Temple's bound with a proved gap for an open chain of 8 sites in the Hubbard model

The eight sites have one orbital each, and the seven bonds are 1–2–…–8. The Hamiltonian is H = −t Σ hᵢⱼ + U Σ nᵢ↑nᵢ↓, where hᵢⱼ = Σσ (c†ᵢσ cⱼσ + h.c.) hops along a bond. Here t = 1 and U = 1, so energies are in units of t.

With six electrons and total spin 0, this finite lattice model has 1,176 multiplets, with energies E₀ ≤ E₁ ≤ …. We bound E₀ from both sides, using only products of the Hamiltonian with vectors.

Bounds are rounded outwards: lower ones (including Temple's ρ) down, and upper ones (the mean energies) up. Differences and percentages come from the printed numbers.

Temple's inequality says that a state with mean energy m and variance σ² gives E₀ ≥ m − σ²/(ρ − m), provided that m < ρ ≤ E₁. It follows from ⟨(H − E₀)(H − ρ)⟩ ≥ 0. A Ritz value for E₁ is an upper bound, so it can't serve as ρ. But the repulsion is positive, so no level Eⱼ falls as U grows, and at U = 0 all are known. The one-electron levels are ±1.8794, ±1.5321, ±1 and ±0.3473. Listing their occupations from the lowest up, the free singlets begin:

level | occupations | energy
E₀ | 222 | −8.8230
E₁ | 2211 | −8.1703
E₂ | 2121 | −7.6382
E₃ | 2202 | −7.5176
E₄ | 22101 | −7.4757
E₅ | 1221 | −7.2909

The free E₁ gives ρ = −8.171, but at U = 1 the best trial state has m = −7.790645, which is above it. So start from E₅ ≥ −7.291 and raise U in steps, with the start and the steps planned from the numerical low spectrum up to the final U. Eⱼ ≥ x means that at most j levels lie below x, so finding i of them in a window under x leaves at most j − i below the window, there and at all larger U. Residuals verify each value to 10⁻⁴ (0.01 s in all, without the planning).

U | known | eigenvalues found below that | conclusion
0.1 | E₅ ≥ −7.291 | −7.3538, −7.4030, −7.5182 | E₂ ≥ −7.519
0.55 | E₂ ≥ −7.519 | −7.54291 | E₁ ≥ −7.544

So ρ = −7.544 is valid at U = 1, whereas such a chain from E₂ or E₃ is estimated to end near −7.65 or −7.60. The trial states are Lanczos vectors grown from the free ground singlet, which has Σ⟨nᵢ↑nᵢ↓⟩ = 2×0.0809 + 2×0.2247 + 2×0.1111 + 2×0.1666 = 1.1666, and so m ≈ −8.8230 + 1×1.1666. The tridiagonal matrix begins with −7.66, −2.53, −1.66, 0.74, 0.26 on its diagonal and 0.78, 1.72, 3.37, 3.63 beside it. Lehmann's bound is Temple's for the vector of the same Krylov space that makes it highest. Widths are shares of the 0.135 that m gains in all.

Lanczos steps | m ≥ E₀ | σ² | ρ − m | Temple | width | Lehmann | width
0 | −7.656 | 0.614 | 0.112 | −13.2 | 4107% | −13.2 | 4107%
1 | −7.773 | 0.0645 | 0.229 | −8.06 | 213% | −8.03 | 190%
2 | −7.784 | 0.0234 | 0.240 | −7.882 | 73% | −7.854 | 52%
3 | −7.7885 | 0.00725 | 0.2445 | −7.819 | 23% | −7.809 | 15%
4 | −7.7897 | 0.00417 | 0.2457 | −7.807 | 13% | −7.7987 | 6.7%
6 | −7.7905 | 0.000683 | 0.2465 | −7.7933 | 2.1% | −7.7921 | 1.2%
8 | −7.790635 | 0.000066 | 0.246635 | −7.79091 | 0.20% | −7.79081 | 0.13%
10 | −7.790645 | 0.0000047 | 0.246645 | −7.790665 | 0.015% | −7.790660 | 0.011%

Taking E₀ ≈ −7.790645, after one step the upper bound is off by 0.018 and Temple's by 0.27. The inequality allows the admixed states to sit at ρ, 0.247 above E₀, while their typical excitation energy σ²/(m − E₀) is 0.0645/0.018 ≈ 3.6. The numerical E₁ ≈ −7.093 in place of ρ would narrow Temple's last bracket by a factor of 2.83. Temple's last bound is −7.790665, and Lehmann's best gives −7.790660 ≤ E₀ ≤ −7.790645. This singlet is nondegenerate, with the next at least 0.246645 higher.